Two proposed lower bounds for three attracting masses, 5, 7 and 9

In the 3D continuum (ħ = 1), three particles with masses 5, 7 and 9 have
H = p₁²/10 + p₂²/14 + p₃²/18 − 3/r₁₂ − 2/r₁₃ − 5/r₂₃.
E is the bottom of the spectrum at zero total momentum.
Test these claims.
(a) E is concave in the inverse masses and couplings, so they may be replaced by their means, 143/945 and 10/3. Hall and Post's bound then gives E ≥ −(9/8)·(10/3)²/(143/945).
(b) Replace each −g/r by its tangent in r², −3g/(2d) + gr²/(2d³), with g/d³ = 30mᵢmⱼ. All six modes then have frequency √630, so E ≥ 3√630 − 1.5·(9450^(1/3) + 5400^(1/3) + 47250^(1/3)).

Final and intermediate bounds are rounded outwards (lower ones down, upper ones up) unless marked otherwise, with their coefficients rounded in the safe direction. The gap comes from the printed bounds.

1. A trial state. Any state's mean energy bounds E from above. Put r₁₂ = x + y, r₁₃ = x + z, r₂₃ = y + z, with volume r₁₂r₁₃r₂₃ dx dy dz. For the weight exp(−αx − βy − γz), let Π = αβγ. In units of 1/Π³, the overlap (the integral of 1) is 2(α + β + γ)(αβ + αγ + βγ) − 4Π, and the integral of 1/r₁₂ is 2α²β² + (α + β + γ)Π. By parts, ψ = e^(−F) has ⟨p²⟩ = ⟨∇²F⟩/2. Take ψ = exp(−r₁₂ − r₁₃ − 5r₂₃/2).
ψ² has (α, β, γ) = (4, 7, 7), Π = 196 and overlap 2·18·105 − 4·196 = 2996. 1/r₁₂ gives 2·28² + 3528 = 5096, 1/r₁₃ gives 2·28² + 3528 = 5096 and 1/r₂₃ gives 2·49² + 3528 = 8330.
Then p₁² gives 5096 + 5096 = 10192, p₂² gives 5096 + (5/2)·8330 = 25921 and p₃² gives 5096 + (5/2)·8330 = 25921. The kinetic energy is 0.1·10192 + (1/14)·25921 + (1/18)·25921 = 193984/45 and the net attraction is 3·5096 + 2·5096 + 5·8330 = 67130.
Multiplying the exponents by λ gives ⟨H⟩ ≤ 1.439λ² − 22.40λ. At λ ≈ 7.783, E ≤ −22.40²/(4·1.439) ≤ −87.1.

2. A bound that holds. Each of these momenta is conjugate to its pair's separation, and is squared using p₁ + p₂ + p₃ = 0:
k₁₂ = 3p₁/4 − p₂/4, k₁₂² = 3p₁²/4 + p₂²/4 − 3p₃²/16
k₁₃ = 0.8p₁ − p₃/5, k₁₃² = 0.8p₁² − 0.16p₂² + p₃²/5
k₂₃ = p₂/2 − p₃/2, k₂₃² = −p₁²/4 + p₂²/2 + p₃²/2
The kinetic energy is at least 0.0957k₁₂² + 0.0721k₁₃² + 0.118k₂₃², term by term:
p₁²: (3/4)·0.0957 + 0.8·0.0721 − (1/4)·0.118 ≤ 0.1
p₂²: (1/4)·0.0957 − 0.16·0.0721 + (1/2)·0.118 ≤ 1/14
p₃²: −(3/16)·0.0957 + 0.2·0.0721 + (1/2)·0.118 ≤ 1/18
As ak² − g/r ≥ −g²/(4a), E ≥ −(9/0.0957 + 4/0.0721 + 25/0.118)/4 ≥ −90.4.

3. The claims.
(a) comes to −82.7 (rounded down), and is false: the trial state lies at least 4.4 below it. Concavity runs the other way: the symmetric system is the mean of the six relabellings of this one, so its energy is at least E.
(b) comes to −37.0 (rounded down), and is false: the trial state lies at least 50.1 below it. −1/r is concave in r², so its tangents lie above it, and the number is an upper bound.

Result: −90.4 ≤ E ≤ −87.1. The gap is 3.8% of the trial state's total binding, 87.1.